Sum-rule bounds on the π polarizability of CH₂CHCHCHS

C₄H₅S is the planar all-trans zigzag CH₂–CH–CH–CH–S, numbered 1 to 5 in that order. Its chain bonds lie in the yz plane at ±30° to +y, with the even atoms towards +z, and all its angles are 120°. It has C1–C2 = 1.36, C2–C3 = 1.43, C3–C4 = 1.40, C4–S5 = 1.69 and C–H = 1.09 Å. Ĥ is the Coulomb Hamiltonian of 5 π electrons (40 more are frozen) in 5 orbitals: π₁² π₂² π₃¹ of Hartree–Fock (ROHF) in cc-pVDZ, and the 2 virtual π combinations closest to the STO-3G space. Its rounded integrals define a finite-basis problem, not the continuum one. Energies are in Eh, with totals counted from E(ROHF) = −551.860 Eh. The spin-averaged Fock levels are π₁ −0.471 (31% on C3), π₂ −0.368 (33% on C1), π₃ −0.161 (75% on S5), π₄ 0.193 (33% on C1) and π₅ 0.357 (35% on C2). Percentages are uncertified weights of orbitals on atoms and, below, of vectors in excitations i → a of the ROHF determinant (only the largest are listed).

ψ is the lowest of 75 ²A″ states (in Cs). An excited state n, at ω above it, has strength s = |⟨n|Y|ψ⟩|², where Y sums the electrons' coordinates. Bound α_yy = 2Σs/ω, and likewise α_zz, in atomic units, from the sums m_k = Σsωᵏ, which are expectation values in ψ, and a sharp floor under ω. Bounds are rounded outwards. Widths are taken from the printed bounds; other table entries, intermediate steps and diagnostics use unrounded values.

Y takes ψ into 74 excited ²A″ states, as 40% π₂ → π₃, 27% π₃ → π₄ and 24% π₂ → π₄. The lowest (45% π₂ → π₃) has ω ≥ Δ = 0.113. Both ψ and Δ come from an untimed diagonalization, and are then verified. The sums are m₀ = 6.70128, m₁ = 1.96884, m₂ = 0.641552 and m₃ = 0.233605. Putting every ω at Δ gives Unsöld's α_yy ≤ 2m₀/Δ = 13.403/0.113 ≈ 119. The mean is a₁ = m₁/m₀ = 0.29380, so by convexity α_yy ≥ 13.403/0.29380 ≈ 45.6. With the variance b₁² = m₂/m₀ − a₁² ≈ 0.009417, the worst case is a 2×2 matrix with elements a₁, b₁ and a* that has one level at Δ. That needs a* = 0.113 + 0.009417/(0.29380 − 0.113) ≈ 0.1651, so α_yy ≤ 13.403/(0.29380 − 0.009417/0.1651) ≈ 56.7. From m₃ the true element is a₂ ≈ 0.4211, and 13.403/(0.29380 − 0.009417/0.4211) ≈ 49.3 is a lower bound again. In general the sums through m_2k fix k Lanczos steps, and α_yy = 2m₀/(a₁ − b₁²/(a₂ − b₂²/…)). As the derivatives of 1/ω alternate in sign, this is too low when cut off after a_k (Gauss), and too high when closed by the a* that puts a pole at Δ (Radau):
k | a_k | b_k | a* | α_yy ≥ | ≤ | width/middle
1 | 0.2938 | 0.09704 | 0.1651 | 45.6 | 56.7 | 22%
2 | 0.4211 | 0.2254 | 0.3114 | 49.3 | 52.1 | 5.5%
3 | 0.7641 | 0.4265 | 0.5150 | 50.15 | 51.13 | 1.9%
4 | 0.7678 | 0.4270 | 0.8339 | 50.61 | 51.00 | 0.77%
5 | 0.9950 | 0.3665 | 0.9473 | 50.898 | 50.984 | 0.17%
6 | 1.136 | 0.3794 | 0.8740 | 50.966 | 50.982 | 0.031%

The 6 steps take 0.6 ms. At k = 2, Gauss puts the rounded strengths 5.189 at 0.241 and 1.513 at 0.474, and Radau 0.749 at 0.113, 5.583 at 0.297 and 0.370 at 0.617. The uncertified spectrum's main lines are 0.412 at 0.113 (45% π₂ → π₃), 4.56 at 0.257 (42% π₂ → π₃) and 0.847 at 0.452 (32% π₂ → π₄). Radau's pole at Δ gives 25% of its bound, and the real level 14% of α_yy. The upper side has 41% of the unrounded slack. The oscillator strengths sum to 2m₁ = 3.94, against 5 active electrons.

Z takes ψ into 74 excited ²A″ states, as 50% π₁ → π₅, 35% π₂ → π₄ and 5.0% π₂ → π₃. The lowest (45% π₂ → π₃) has ω ≥ Δ = 0.113. Here m₀ = 1.300, so α_zz ≤ 2.601/0.113 ≈ 23.1, and then:
k | a_k | b_k | a* | α_zz ≥ | ≤ | width/middle
1 | 0.5114 | 0.1237 | 0.1514 | 5.08 | 6.34 | 22%
2 | 0.4600 | 0.2375 | 0.2958 | 5.43 | 5.73 | 5.4%
3 | 0.6097 | 0.4440 | 0.7408 | 5.53 | 5.66 | 2.3%
4 | 0.9935 | 0.4382 | 0.8731 | 5.605 | 5.648 | 0.76%
5 | 1.056 | 0.3318 | 0.7132 | 5.6364 | 5.6450 | 0.15%

By each table's last row, the difference α_yy − α_zz lies in [45.3210, 45.3456], and its sign is settled at k = 1. At a frequency ν < 0.113, 2/ω becomes 1/(ω − ν) + 1/(ω + ν). At k = 6, the ν² coefficient of α_yy lies in [1150, 1162], and α_yy(ν) in:
ν | k = 1 | k = 2 | k = 6
0.034 | [46.2, 59.6] | [50.2, 54.0] | [52.369, 52.402]
0.068 | [48.1, 72.9] | [53.2, 61.8] | [57.86, 58.06]
0.1 | [51.5, 155.2] | [58.5, 104.9] | [79.9, 84.4]

Changing C3–C4 from 1.40 Å, with new orbitals:
C3–C4 | Δ | m₀ | a₁ | b₁ | α_yy at k = 1 | at k = 6
1.20 Å | 0.145 | 5.550 | 0.3436 | 0.108 | [32.3, 38.9] | [36.143, 36.158]
1.50 Å | 0.103 | 7.146 | 0.2738 | 0.0932 | [52.1, 65.8] | [58.461, 58.479]
1.70 Å | 0.112 | 6.291 | 0.2981 | 0.0892 | [42.2, 51.1] | [45.530, 45.551]

So α_yy is higher at 1.50 Å than at any other value shown.